Bounds on ground-state correlations in the Hubbard model on the kagome lattice at n = 1

Spin-½ electrons move on an infinite two-dimensional lattice with sites A, B and C in each cell. Each cell's bonds, with the far end's cell offset in brackets, are A–B, A–C, B–C, B–A(1,0), C–A(0,1), B–C(1,−1). Each site has four bonds.

  H = −Σ_bonds t T_ij + Σ_sites U d_i,

with T_ij = Σ_σ (c†_iσ c_jσ + h.c.), n_i = n_i↑ + n_i↓ and d_i = n_i↑ n_i↓. Here t = 1 and U = 1. There is n = 1 electron per site, and e is the ground-state energy per site. What can be proved about ⟨d(A00)⟩ and ⟨T(A00,B00)⟩ and about other local means, in any ground state averaged over the translations and point symmetries of H? Sites are named by position, so B10 is site B of cell (1,0).

Bounds and proved ranges are rounded outwards (lower ends down, upper ends up), and a tiny safety margin can shift even round values. Percentages and ratios come from the printed numbers.

Averaging also over spin rotations changes none of the means bounded here. The state's expectation values (moments) have the given density, and obey four more kinds of constraint. Minimizing and maximizing a mean over all symmetric moments that do so is a semidefinite program, whose dual certifies the range.

Positivity: ⟨O†O⟩ ≥ 0 for every O on one bond, and for all linear combinations of the following. Operators are taken from windows: those of radius 0 to 2, counted in bonds, around the sites A00 B00 hold 2, 7 and 17 sites. The largest supplies c_i; b_i. That of radius 1 supplies S_i; {n_i, n_i²}; c_i c_i; c†_i c_j; c_i c_j; ñ_i c_j; S_i c_j; c†_i c_j c_j; S_i S_j. Here a pair i, j is a bond; ñ_i = n_i − 1; b_iσ = (2n_i,−σ − 1)c_iσ; S is the spin. Adjoints and all spin components are included. Positivity is also imposed for all O on the sites A00 B00 C00, A01 B01 C10 and A00 B00 A10. These involve 741 moments and give e ≥ −1.5532.

Energy: a ground state lies below every trial state. Uncorrelated sites, filled at random so as to minimize just the on-site terms, have energy 0. A Hartree–Fock state with no appreciable local spins and about equal densities on all sites gives e ≤ −1.4786. Separate strips holding 8/9 of the bonds, in matrix-product states of bond dimension 50, give e ≤ −1.3076. So the moments' energy is held below −1.4786.

Stationarity: ⟨[H, O]⟩ = 0 for every number-conserving O. A search among O of low degree gave 19 independent equations with no new moments, raising the bound to −1.5513. An example follows. We write P_ij = c†_i↑ c†_i↓ c_j↓ c_j↑ + h.c., X_ij = Σ_σ (c†_iσ c_jσ + h.c.) n_i,−σ, Y_ij = Σ_σ (c†_iσ c_jσ + h.c.)(n_i,−σ − n_j,−σ)², S_ij = ½ c†_i σ c_j + h.c. (σ being the Pauli matrices) and R_kij = c†_k↑ c†_k↓ (c_i↓ c_j↑ + c_j↓ c_i↑) + h.c.
O = Σ_σ n_i,−σ c†_iσ c_jσ − h.c., with i = B01, j = A01, gives after merging equivalent terms
  4⟨d(A01)⟩ − ⟨n(A01) n(B01)⟩ + 4⟨S(A01)·S(B01)⟩ + 2⟨P(A01,B01)⟩ + ⟨X(A01,B01)⟩ + 0.5⟨Y(A01,B01)⟩ + ⟨X(A01,A11)⟩ + ⟨X(C00,B01)⟩ − 0.5⟨n(A01) T(B01,C01)⟩ + 2⟨S(A01)·S(B01,C01)⟩ + ⟨R(A01,B01,C01)⟩ − 0.5⟨n(B01) T(A01,A11)⟩ + 2⟨S(B01)·S(A01,A11)⟩ + ⟨R(B01,A01,A11)⟩ − 0.5⟨n(B01) T(A01,C10)⟩ + 2⟨S(B01)·S(A01,C10)⟩ + ⟨R(B01,A01,C10)⟩ = 0.
Without stationarity, the moments found at the lowest and highest ⟨d(A00)⟩ make it −0.73 and 0.59.

Stability: the state is a ground state of H − μN for some chemical potential μ, so ⟨O†[H − μN, O]⟩ ≥ 0. This is imposed for linear combinations of one-site operators from the window of radius 1. Since μ is unknown, they have to conserve N. For Hermitian O it is the sum rule ⟨[O, [H, O]]⟩ ≥ 0:
  O = d(A00) gives 4⟨X(A00,B00)⟩ ≥ 0;
  O = n(A00) gives 4⟨T(A00,B00)⟩ ≥ 0.

The table has the proved ranges as constraints are added, and then as some are weakened again.
constraints | ⟨d(A00)⟩ | ⟨T(A00,B00)⟩ | seconds
single bonds and energy | 0.018 to 0.469 | 0.748 to 2.000 | <0.1
positivity and energy | 0.155 to 0.288 | 0.817 to 0.893 | 3
+ stationarity | 0.191 to 0.262 | 0.835 to 0.890 | 3
+ stability | 0.191 to 0.262 | 0.835 to 0.890 | 3
no energy ceiling | 0.000 to 0.501 | −0.001 to 0.890 | 2
no energy ceiling and no stability | 0.000 to 0.501 | −0.890 to 0.890 | 2
For ⟨d(A00)⟩, stationarity narrows the range by 47%. With no ceiling it is 7.1 times as wide. For ⟨T(A00,B00)⟩, stationarity narrows the range by 28%. With no ceiling it is 16 times as wide, and there stability cuts 50% of the range.

With all constraints, the proved ranges are these, beside uncertified values.
mean | bonds apart | proved range | best trial state
⟨d(A00)⟩ | 0 | 0.191 to 0.262 | 0.250
⟨T(A00,B00)⟩ | 1 | 0.835 to 0.890 | 0.864
⟨T(A00,A10)⟩ | 2 | −0.448 to −0.168 | −0.309
⟨T(C00,A10)⟩ | 2 | −0.265 to 0.015 | −0.156
⟨S(A00)·S(B00)⟩ | 1 | −0.137 to −0.033 | −0.070
⟨S(A00)·S(A10)⟩ | 2 | −0.207 to 0.118 | −0.009
⟨S(C00)·S(A10)⟩ | 2 | −0.207 to 0.124 | −0.002
⟨n(A00) n(B00)⟩ | 1 | 0.838 to 1.019 | 0.907
⟨n(A00) n(A10)⟩ | 2 | 0.784 to 1.196 | 0.988
⟨n(C00) n(A10)⟩ | 2 | 0.785 to 1.202 | 0.997
⟨P(A00,B00)⟩ | 1 | 0.017 to 0.169 | 0.093

The sign of the spin correlation is antiferromagnetic for ⟨S(A00)·S(B00)⟩, and left open for ⟨S(A00)·S(A10)⟩ and ⟨S(C00)·S(A10)⟩. The energy itself is known to 4.9% of the 1.4786 gained over the uncorrelated sites: −1.5513 ≤ e ≤ −1.4786.